Free energy of a lattice gas with plaquette interactions

Each site of the infinite square lattice is empty (0) or occupied (1). Every 2×2 block has Boltzmann weight 1 with no particle, one particle, just a pair along y or three particles; 2 with just a pair along x or four particles; and is otherwise forbidden. Bound κ = lim Z^(1/N), where Z sums these weights on a rectangle of N sites with free boundaries. The free energy per site is −kT ln κ.

Bounds are rounded outwards (lower ones down, upper ones up), and the gaps between them come from the printed numbers.

Let λₙ and μₙ be the growth factors of Z per row on an open strip and on a cylinder, with rows of n sites along y. Building Z column by column instead uses a matrix S that is symmetric, because the weights are mirror symmetric. Rayleigh's principle for S, with half of a strip as trial vector, gives κ^(n−m) ≥ λₙ/λₘ for odd m < n, and tr Sⁿ gives κⁿ ≤ μₙ for even n (Calkin–Wilf).

Each growth factor is the top eigenvalue of a transfer matrix T. Rows equivalent under spatial symmetry form one class. Entry (i, j) sums the weights of all rows of class j that can follow one of class i. Rows that are forbidden, or that nothing can follow, are left out.

Strip of 1, on 0, 1: T = [1 1; 1 1], so λ₁ = 2.
Strip of 2, on 00, 01, 11: T = [1 2 1; 1 2 1; 1 2 2] has the characteristic factor x² − 5x + 3, so λ₂ = (5 + √13)/2 ≈ 4.3028.
Cylinder of 2, joined both ways round, on 00, 01, 11: T = [1 2 1; 1 4 1; 1 2 4], so μ₂ = 6.
Strip of 3, on 000, 001, 010, 011, 101, 111: T = [1 2 1 2 1 1; 1 3 0 1 2 1; 1 0 4 4 0 1; 1 1 2 5 0 2; 1 4 0 0 4 1; 1 2 1 4 1 4] maps (8, 7, 12, 13, 8, 15) to (83, 73, 123, 134, 83, 154), so 123/12 ≤ λ₃ ≤ 73/7. Numerically, λ₃ ≈ 10.311.
Cylinder of 3, on 000, 001, 011, 111: T = [1 3 3 1; 1 4 4 1; 1 4 8 2; 1 3 6 8] maps (17, 21, 35, 50) to (235, 291, 481, 690), so 481/35 ≤ μ₃ ≤ 291/21. Numerically, μ₃ ≈ 13.784.
Strip of 4, on 0000, 0001, 0010, 0011, 0101, 0110, 0111, 1001, 1011, 1111: T = [1 2 2 2 2 1 2 1 2 1; 1 3 1 2 2 0 1 2 3 1; 1 1 4 2 4 2 3 0 2 1; 1 2 2 4 2 1 3 1 4 2; 1 2 4 2 8 0 2 0 4 1; 1 0 4 2 0 8 8 0 0 2; 1 1 3 3 2 4 10 0 1 4; 1 4 0 2 0 0 0 4 4 1; 1 3 2 4 4 0 1 2 8 2; 1 2 2 4 2 2 8 1 4 8] maps (21, 19, 28, 30, 31, 41, 48, 17, 34, 55) to (514, 467, 685, 745, 766, 1015, 1174, 416, 842, 1356), so 1174/48 ≤ λ₄ ≤ 745/30. Numerically, λ₄ ≈ 24.626.
Cylinder of 4, on 0000, 0001, 0011, 0101, 0111, 1111: T = [1 4 4 2 4 1; 1 5 4 4 5 1; 1 4 10 0 8 2; 1 8 0 16 8 1; 1 5 8 4 17 4; 1 4 8 2 16 16] maps (11, 14, 18, 25, 32, 46) to (363, 459, 595, 825, 1053, 1509), so 459/14 ≤ μ₄ ≤ 595/18. Numerically, μ₄ ≈ 32.908.
Cylinder of 6, on 000000, 000001, 000011, 000101, 000111, 001001, 001011, 001111, 010101, 010111, 011011, 011111, 111111: T = [1 6 6 6 6 3 12 6 2 6 3 6 1; 1 7 6 9 6 4 16 6 4 9 4 7 1; 1 6 11 4 10 4 22 12 0 8 8 12 2; 1 9 4 24 8 0 16 4 16 20 4 9 1; 1 6 10 8 22 1 12 20 4 20 1 21 4; 1 8 8 0 2 16 32 8 0 8 8 8 1; 1 8 11 8 6 8 44 11 0 16 16 16 2; 1 6 12 4 20 4 22 41 0 8 8 36 8; 1 12 0 48 12 0 0 0 64 48 0 12 1; 1 9 8 20 20 4 32 8 16 72 0 33 4; 1 8 16 8 2 8 64 16 0 0 64 32 4; 1 7 12 9 21 4 32 36 4 33 16 76 16; 1 6 12 6 24 3 24 48 2 24 12 96 64] maps (4, 5, 7, 8, 10, 6, 10, 14, 14, 18, 17, 24, 35) to (772, 970, 1293, 1468, 1871, 1155, 1901, 2592, 2651, 3373, 3148, 4559, 6544), so 1468/8 ≤ μ₆ ≤ 970/5. Numerically, μ₆ ≈ 188.01.

Each eigenvalue lies between a Rayleigh quotient and the largest ratio (Tv)ᵢ/vᵢ of a positive vector (Collatz–Wielandt), and what follows uses those enclosures unrounded, or the exact values. The table skips some odd n, takes the best m, and gives the least gap so far in ln κ over the estimated entropy, Δ ≈ 0.440 per site.
n | m | κ ≥ | κ ≤ | gap/Δ | time
2 | 1 | 2.1513 | 2.4495 | 30% | <0.01 s
3 | 1 | 2.2706 | – | 17% | <0.01 s
4 | 3 | 2.3882 | 2.3952 | 0.67% | <0.01 s
5 | 3 | 2.3916 | – | 0.34% | <0.01 s
6 | 5 | 2.39285 | 2.39349 | 0.061% | <0.01 s
8 | 7 | 2.393338 | 2.393409 | 0.0067% | <0.01 s
10 | 9 | 2.3933959 | 2.3934040 | 0.00077% | 0.01 s
12 | 11 | 2.39340269 | 2.39340363 | 8.9×10⁻⁵% | 0.04 s
14 | 13 | 2.39340349 | 2.39340361 | 1.1×10⁻⁵% | 0.1 s
16 | 15 | 2.393403589 | 2.393403603 | 1.3×10⁻⁶% | 0.6 s

Parity matters here: λ₃/λ₂ = 2.3965 exceeds κ. Strips and cylinders with rows along x give 2.3933 ≤ κ ≤ 2.3964 up to n = 10.

Altogether 0.8727164486 ≤ ln κ ≤ 0.8727164546. With all weights raised to the powers 1 ∓ 0.0002, μ₁₆ gives κ ≤ 2.393196647 and κ ≤ 2.393610607. As ln κ is convex in that power, chords to κ ≥ 2.393403589 bound its slope, the mean log weight per site: 0.43233 ≤ ⟨ln w⟩ ≤ 0.43246. So the entropy has 0.44025 ≤ ln κ − ⟨ln w⟩ ≤ 0.44039.